The C1–C2 π bond order in phenylacetylene from density matrices under an energy cap

Phenylacetylene, C₈H₆, is the planar ring C(CCH)–CH–CH–CH–CH–CH, numbered 1 to 6 in that order, with C7–C8 on C1. The ring atoms lie on a circle in the yz plane, with z pointing from its centre to C1 and numbers increasing from +z towards +y, and outside bonds are radial. Its bonds, and their symmetric copies, are C1–C2 = 1.41, C2–C3 = 1.40, C3–C4 = 1.40, C1–C7 = 1.43, C7–C8 = 1.21 and C–H = 1.09 Å. Ĥ is the Coulomb Hamiltonian of 8 π electrons (46 more are frozen) in 8 orbitals: π₁² π₂² π₃² π₄² of Hartree–Fock (RHF) in cc-pVDZ, and the 4 virtual π combinations closest to the STO-3G space. Its rounded integrals define a finite-basis problem, not the continuum one. Energies are in mEh, with totals counted from E(RHF) = −306.400 Eh. The Fock levels are π₁ −520 (24% on C1), π₂ −425 (34% on C7), π₃ −343, π₄ −317, π₅ 192, π₆ 232, π₇ 373 (28% on C7) and π₈ 489 (24% on C1). Percentages are uncertified weights of orbitals on atoms and, below, of vectors in excitations i → a of the RHF determinant (only the largest are listed).

ψ is the lowest of 924 ¹A₁ states (in C₂v), and A is the C1–C2 π bond order, ½(u†v + v†u) summed over spin, for their atomic p_x orbitals u and v, averaged over its C₂v images. Operators are projected on these states. Atomic orbitals are the valence STO-3G functions, projected on the active orbitals and Löwdin-orthogonalized. Enclose ⟨A⟩ in ψ by semidefinite programs over the 616 elements of the one- and two-electron density matrices, given the electron number N, the spin S and an upper bound U on the energy. Bounds are rounded outwards. Widths are taken from the printed bounds; other table entries, intermediate steps and diagnostics use unrounded values.

The one-electron matrix of A has the rounded eigenvalues −0.354, 0 (×6), 0.354. Filling the unrounded ones from either end with 4 pairs gives A₋ = −0.71 ≤ A ≤ A₊ = 0.71. Shell by shell, RHF gives 2×0.1913 (π₁) − 2×0.0094 (π₂) + 2×0.1363 (π₄) ≈ 0.636. Every state has ⟨O†O⟩ ≥ 0 for O ~ aa (D), a†a† (Q) and a†a (G), and ⟨O†O + OO†⟩ ≥ 0 for aaa (T1). For O ~ a†a that keep its spin and spatial symmetry, the eigenstate ψ also obeys 16 Brillouin equations ⟨[Ĥ, O]⟩ = 0 (B) and, being the lowest, stability, ⟨[O†, [Ĥ, O]]⟩ ≥ 0 (St). So ⟨A⟩ lies between the extremes of A over all density matrices that pass these tests and have ⟨Ĥ⟩ ≤ U; no gap is needed. With U = −88.99, from full CI, verified dual solutions give these intervals, whose widths are in units of 0.0350, the distance from RHF's 0.6364 to the uncertified true 0.6014:
conditions | largest block | seconds | energy ≥ | ⟨A⟩ | width
D and occupations ≤ 2 | 24 | 0.35 | −1822 | [−0.71, 0.71] | 41
DQ | 24 | 0.50 | −579 | [−0.33, 0.71] | 30
DQG | 40 | 0.93 | −104 | [0.50, 0.66] | 4.6
DQG + B | 40 | 1.1 | −104 | [0.52, 0.64] | 3.4
DQG + T1 | 94 | 2.7 | −92.4 | [0.558, 0.632] | 2.1
DQG + T1 + B | 94 | 2.0 | −92.4 | [0.567, 0.622] | 1.6

B removes 25% of the DQG width. It cannot raise the energy bound, since the relaxed set is closed under orbital rotations. T1 takes the distance from that bound to U from 15.01 to 3.41, for which a square-root law predicts a width of 0.16×√(3.41/15.01) ≈ 0.076; it is 0.074. Keeping occupations between 0 and 2, DQG + B gives [0.49, 0.64] without D, [0.51, 0.64] without Q and [−0.33, 0.70] without G.

On states of this N and S, with the squares O†O sorted by O's spin, the DQG certificates read, with rounded multipliers, A − 0.50 ⪰ 0.00366(U − Ĥ) + squares, whose mean in ψ includes 40% from singlet G, 24% from triplet G and 20% from singlet D; and 0.66 − A ⪰ 0.00173(U − Ĥ) + squares, whose mean in ψ includes 37% from singlet G, 33% from triplet G and 8.7% from singlet Q. DQG's extreme one-electron density matrices (uncertified) differ most in:
element | of A | at the minimum | in ψ | at the maximum
π₂–π₅ | 0.049 | −0.088 | 0.007 | 0.095
π₄–π₇ | 0.051 | −0.081 | 0.007 | 0.093
π₁–π₇ | 0.059 | −0.059 | 0.002 | 0.080
π₂–π₈ | 0.052 | −0.055 | 0.001 | 0.071
The minimum has |⟨[Ĥ, O]⟩| = 72 for the rotation of π₁ into π₇, and a violated doublet T1 condition, led by a(π₃) a(π₃) a(π₆). The maximum has |⟨[Ĥ, O]⟩| = 96 for the rotation of π₁ into π₇, and a violated doublet T1 condition, led by a(π₃) a(π₃) a(π₆).

Looser caps give these intervals, beside the extremes over genuine states under the same cap:
cap U | all ¹A₁ states (uncertified) | DQG | DQG + B | DQG + B + St
none | – | [−0.71, 0.71] | [−0.71, 0.71] | [−0.08, 0.69]
0 (RHF) | [0.32, 0.70] | [0.28, 0.71] | [0.32, 0.67] | [0.32, 0.67]
−81.8 (CISD) | [0.54, 0.65] | [0.47, 0.67] | [0.49, 0.65] | [0.49, 0.65]
−88.99 (full CI) | [0.6000, 0.6029] | [0.50, 0.66] | [0.52, 0.64] | [0.52, 0.64]

With no cap, B and St leave 54% of DQG's interval, and B alone 100%. The RHF value, 0.6364, is first excluded by DQG + T1, and DQG + T1 + B proves that correlation in this space lowers ⟨A⟩ by 0.014 to 0.070.